22 free fermions in a floor plan of five rectangles

· A ·
B C D
· E ·

The lettered columns are 1, 1 and 1 wide, and the rows, from the top, 3, 1 and 2 high. Spinless fermions fill the lowest 22 levels λₙ of the continuum −∇² in their union, which has hard walls. Bound each level and the total energy. Do these levels obey Pólya's conjecture?

Bounds are rounded outwards (lower ones down, upper ones up), and the levels' ratios to Pólya's bound are rounded down. Gaps and percentages come from the printed bounds.

With area 8, the Li–Yau bound on the sum is 2π×22²/8 ≥ 380.1. Cutting the region into rectangles, and freeing each side that isn't entirely wall, lowers every level. A rectangle's levels are π² times the sum of (half-waves/length)² along x and y:

piece | size | hard on | levels/π²
A | 1×3 | left, right, top | 1 + (1/6)² = 37/36; 1 + (1/2)² = 5/4; 1 + (5/6)² = 61/36; 1 + (7/6)² = 85/36; 1 + (3/2)² = 13/4; 2² + (1/6)² = 145/36; 2² + (1/2)² = 17/4; too high: 1 + (11/6)² = 157/36
B | 1×1 | left, bottom, top | (1/2)² + 1 = 5/4; (3/2)² + 1 = 13/4; (1/2)² + 2² = 17/4; too high: (3/2)² + 2² = 25/4
C | 1×1 | no side | 0 + 0 = 0; 0 + 1 = 1; 1 + 0 = 1; 1 + 1 = 2; 0 + 2² = 4; 2² + 0 = 4; too high: 1 + 2² = 5
D | 1×1 | right, bottom, top | (1/2)² + 1 = 5/4; (3/2)² + 1 = 13/4; (1/2)² + 2² = 17/4; too high: (3/2)² + 2² = 25/4
E | 1×2 | left, right, bottom | 1 + (1/4)² = 17/16; 1 + (3/4)² = 25/16; 1 + (5/4)² = 41/16; 1 + (7/4)² = 65/16; 2² + (1/4)² = 65/16; too high: 2² + (3/4)² = 73/16

Hard partitions raise every level:

piece | size | levels/π²
A | 1×3 | 1 + (1/3)² = 10/9; 1 + (2/3)² = 13/9; 1 + 1 = 2; 1 + (4/3)² = 25/9; 1 + (5/3)² = 34/9; 2² + (1/3)² = 37/9; 2² + (2/3)² = 40/9; 1 + 2² = 5; 2² + 1 = 5; too high: 2² + (4/3)² = 52/9
BCD | 3×1 | (1/3)² + 1 = 10/9; (2/3)² + 1 = 13/9; 1 + 1 = 2; (4/3)² + 1 = 25/9; (5/3)² + 1 = 34/9; (1/3)² + 2² = 37/9; (2/3)² + 2² = 40/9; 1 + 2² = 5; 2² + 1 = 5; too high: (4/3)² + 2² = 52/9
E | 1×2 | 1 + (1/2)² = 5/4; 1 + 1 = 2; 1 + (3/2)² = 13/4; 2² + (1/2)² = 17/4; 1 + 2² = 5; 2² + 1 = 5; too high: 2² + (3/2)² = 25/4

Crouzeix–Raviart levels μₙ on triangles of diameter at most h give 1/λₙ ≤ 1/μₙ + (0.1893h)² (Liu). This proves λ₂₆ ≥ 54, which lets the Lehmann–Goerisch method turn 25 piecewise polynomial Ritz functions into lower bounds. Level by level, there are four lower bounds and two upper ones:

n | ≥ cut | ≥ enclosing 3×6 box | ≥ Liu | ≥ Lehmann | ≤ Ritz | ≤ partitioned
1 | 0 | 1.37 | 6.46 | 6.5703 | 6.5705 | 10.97
2 | 9.86 | 2.19 | 10.66 | 10.7287 | 10.7288 | 10.97
3 | 9.86 | 3.56 | 11.63 | 11.7115 | 11.7116 | 12.34
4 | 10.14 | 4.66 | 13.31 | 13.4282 | 13.4283 | 14.26
5 | 10.48 | 5.48 | 13.46 | 13.6087 | 13.6088 | 14.26
6 | 12.33 | 5.48 | 15.95 | 16.1142 | 16.1144 | 19.74
7 | 12.33 | 6.85 | 16.98 | 17.1296 | 17.1297 | 19.74
8 | 12.33 | 7.95 | 19.55 | 19.7392 | 19.7393 | 19.74
9 | 15.42 | 8.77 | 22.25 | 22.5749 | 22.5751 | 27.42
10 | 16.72 | 10.14 | 25.34 | 25.7093 | 25.7095 | 27.42
11 | 19.73 | 10.96 | 26.36 | 26.7008 | 26.7009 | 32.08
12 | 23.30 | 10.96 | 30.58 | 31.0875 | 31.0877 | 37.29
13 | 25.29 | 11.24 | 34.94 | 35.5443 | 35.5446 | 37.29
14 | 32.07 | 12.33 | 35.76 | 36.7984 | 36.7991 | 40.58
15 | 32.07 | 14.25 | 36.50 | 37.2121 | 37.2126 | 40.58
16 | 32.07 | 14.25 | 39.77 | 40.4791 | 40.4796 | 41.95
17 | 39.47 | 14.53 | 40.87 | 41.6260 | 41.6265 | 43.87
18 | 39.47 | 16.72 | 41.89 | 42.8032 | 42.8042 | 43.87
19 | 39.75 | 17.82 | 42.45 | 43.3559 | 43.3570 | 49.35
20 | 40.09 | 17.82 | 44.03 | 45.0581 | 45.0604 | 49.35
21 | 40.09 | 18.64 | 44.56 | 45.5679 | 45.5707 | 49.35
22 | 41.94 | 18.64 | 46.49 | 47.5248 | 47.5295 | 49.35

Below, bracketing sums the cut and partitioned columns, and the finer Liu row and the last row sum theirs. The other rows are separate runs. Rows with a polynomial degree use Lehmann–Goerisch and Ritz, on meshes that are plain or graded towards the re-entrant corners. Liu's totals are compared with the last upper bound.

method | size | total ≥ | total ≤ | gap/upper | time
bracketing | 5 and 3 pieces | 514 | 692 | 26% | –
Liu, h = 0.38 | 544 edges | 497.2 | – | 21% | 60 ms
Liu, h = 0.094 | 9088 edges | 619.7 | – | 1.8% | 1.4 s
degree 2 | 161 functions | no bound, as Ritz value 25 is 58.76 | 670.2 | – | 10 ms
degree 3 | 385 functions | 610 | 635 | 3.9% | 40 ms
degree 3, graded | 847 functions | 623.0 | 632.6 | 1.5% | 70 ms
degree 5, graded | 3741 functions | 631.072 | 631.089 | 0.0027% | 0.2 s

Pólya's λₙ ≥ 4πn/8 holds for all 22: in order, the levels are at least 4.18, 3.41, 2.48, 2.13, 1.73, 1.70, 1.55, 1.57, 1.59, 1.63, 1.54, 1.64, 1.74, 1.67, 1.57, 1.61, 1.55, 1.51, 1.45, 1.43, 1.38, 1.37 times as high. Summed, it would give 397.4, or 63% of the last upper bound.